Relaxation rate of a kinetically constrained three-state chain

In equilibrium the sites of an infinite chain independently hold 0, 1 or 2, with probabilities 1/2, 1/4 and 1/4. Site i is redrawn at rate 1 in the surroundings 0·1, 0·2, 1·0, 1·1, 2·1 and at rate 2 in the surroundings 2·0, 2·2 (the dot is site i), and is frozen otherwise. Bound the generator's gap Δ.

All bounds are rounded outwards (lower ones down, upper ones up). The percentage width comes from the printed bounds.

Minus the generator is H = Σhᵢ, where hᵢ = g(1 − average over site i), and the rate g depends on the context, which is written with a dot for that site. A site with 1 on its right is always mobile, so that string can spread to free any site, and only constants are invariant.

On 2 free sites (in parentheses) between fixed ones, the slowest blocks of H are
0(00,01,02,10,11,12,20,21,22)1: [[2,−1,−1,0,0,0,0,0,0], [−2,5,−1,0,−1,0,0,−1,0], [−2,−1,5,0,0,−1,0,0,−1], [0,0,0,2,−1,−1,0,0,0], [0,−2,0,−2,6,−1,0,−1,0], [0,0,−2,−2,−1,6,0,0,−1], [0,0,0,0,0,0,2,−1,−1], [0,−2,0,0,−1,0,−2,6,−1], [0,0,−2,0,0,−1,−2,−1,6]]/4, characteristic polynomial x(x − 1)²(x − 2)²(2x² − 4x + 1)², eigenvalues 0, (2 − √2)/2 (×2), 1 (×2), (2 + √2)/2 (×2), 2 (×2)
0(01,02,10,11,12,20,21,22)0: [[2,0,0,−1,0,0,−1,0], [0,2,0,0,−1,0,0,−1], [0,0,2,−1,−1,0,0,0], [−2,0,−2,6,−1,0,−1,0], [0,−2,−2,−1,6,0,0,−1], [0,0,0,0,0,4,−2,−2], [−2,0,0,−1,0,−4,9,−2], [0,−2,0,0,−1,−4,−2,9]]/4, characteristic polynomial x(4x³ − 20x² + 27x − 7)(8x⁴ − 40x³ + 63x² − 35x + 6), eigenvalues 0, 0.324, 0.338, 0.582, 1.59, …

Upper bounds. A test function Σₓe^(ikx)uₓ gives Δ ≤ f/S, its Dirichlet form over its variance, per site. Below, [w] is 1 where the string w occurs and 0 elsewhere. For u = [000] at k = 0, f sums probability × rate × |change|² over one direction of each move that contributes: 00(1→0)1 1/64 × 1/2 × 1; 00(1→0)2 1/64 × 1/2 × 1; 00(2→0)1 1/64 × 1/2 × 1; 00(2→0)2 1/64 × 1/2 × 1; 1(1→0)00 1/64 × 1/2 × 1; 1(2→0)00 1/64 × 1/2 × 1; 2(1→0)00 1/64 × 1 × 1; 2(2→0)00 1/64 × 1 × 1. S is the Fourier sum of the covariances at all distances. The best few distinct bounds from each length of string, with k the best multiple of π/2 or π/3 for each u:
u | mean | covariance at distance 0, 1, … | k | S | f | Δ ≤
[0] | 1/2 | 1/4 | 0 | 1/4 | 7/32 | 7/8
[00] | 1/4 | 3/16, 1/16 | 0 | 5/16 | 5/32 | 1/2
[01] | 1/8 | 7/64, −1/64 | 0 | 5/64 | 5/64 | 1
[000] | 1/8 | 7/64, 3/64, 1/64 | 0 | 15/64 | 5/64 | 1/3
[010] | 1/16 | 15/256, −1/256, 1/256 | π | 19/256 | 1/16 | 16/19
Optimizing u on 1, 2, 3, 4, 5 sites (2, 6, 18, 54, 162 parameters, 0.1 s) gives Δ ≤ 7/8, 0.433, 0.248, 0.195, 0.166 at k = 0.

Lower bounds. Let εₘ be the least nonzero level of m consecutive terms with the worst fixed boundary. Terms more than 1 apart commute, so their products are ≥ 0, and ‖h‖ ≤ 2. Squaring the block and adding its translates, as Knabe did, then gives Δ ≥ (mεₘ − 2)/(m − 1), which no length below makes positive. More flexibly, a semidefinite program makes Σᵢⱼhᵢhⱼ/(m − |i − j|) − γΣhᵢ/m + Y⊗1 − 1⊗Y ≥ 0 on the block, where Y acts on the excited states of m − 1 terms, within each class of strings that they connect. Over all translates Y cancels and only distant products are missing, so H² ≥ γH and Δ ≥ γ.
m | largest matrix | εₘ ≥ | that boundary | unknowns in Y | γ | seconds
2 | 9 | 0.2928 | 0…1 | 21 | fails (≈ −0.46) | 0.03
3 | 27 | 0.1294 | 0…2 | 292 | fails (≈ −0.069) | 0.1
4 | 81 | 0.1061 | 0…2 | 3108 | 0.0291 | 8
5 | 243 | 0.0871 | 0…2 | – | not run | 0.2

What mattered at m = 4. Each version of that inequality is limited by a worst block state (uncertified), whose products at distance 0, 1, … add up to about the best γ, in units of its energy. With Y = 0 it has 17, 36, 36, 11% of its energy on successive terms, whereas Y forces equal shares.
version | % of its energy in the leading contexts | products by distance | γ
Y = 0 | 1·0: 47, 2·0: 32, 1·1: 8, 2·2: 5, the rest: 8 | 1.371, −1.698, 0.078, 0.008 | none
no products beyond distance 1 | 1·0: 31, 2·0: 30, 0·2: 12, 0·1: 11, the rest: 16 | 1.357, −1.524 | none
full | 0·2: 31, 0·1: 26, 1·0: 18, 2·0: 15, the rest: 10 | 1.1834, −1.2380, 0.0722, 0.0116 | 0.0291

So 0.0291 ≤ Δ ≤ 0.166, a width of 82% of the upper bound.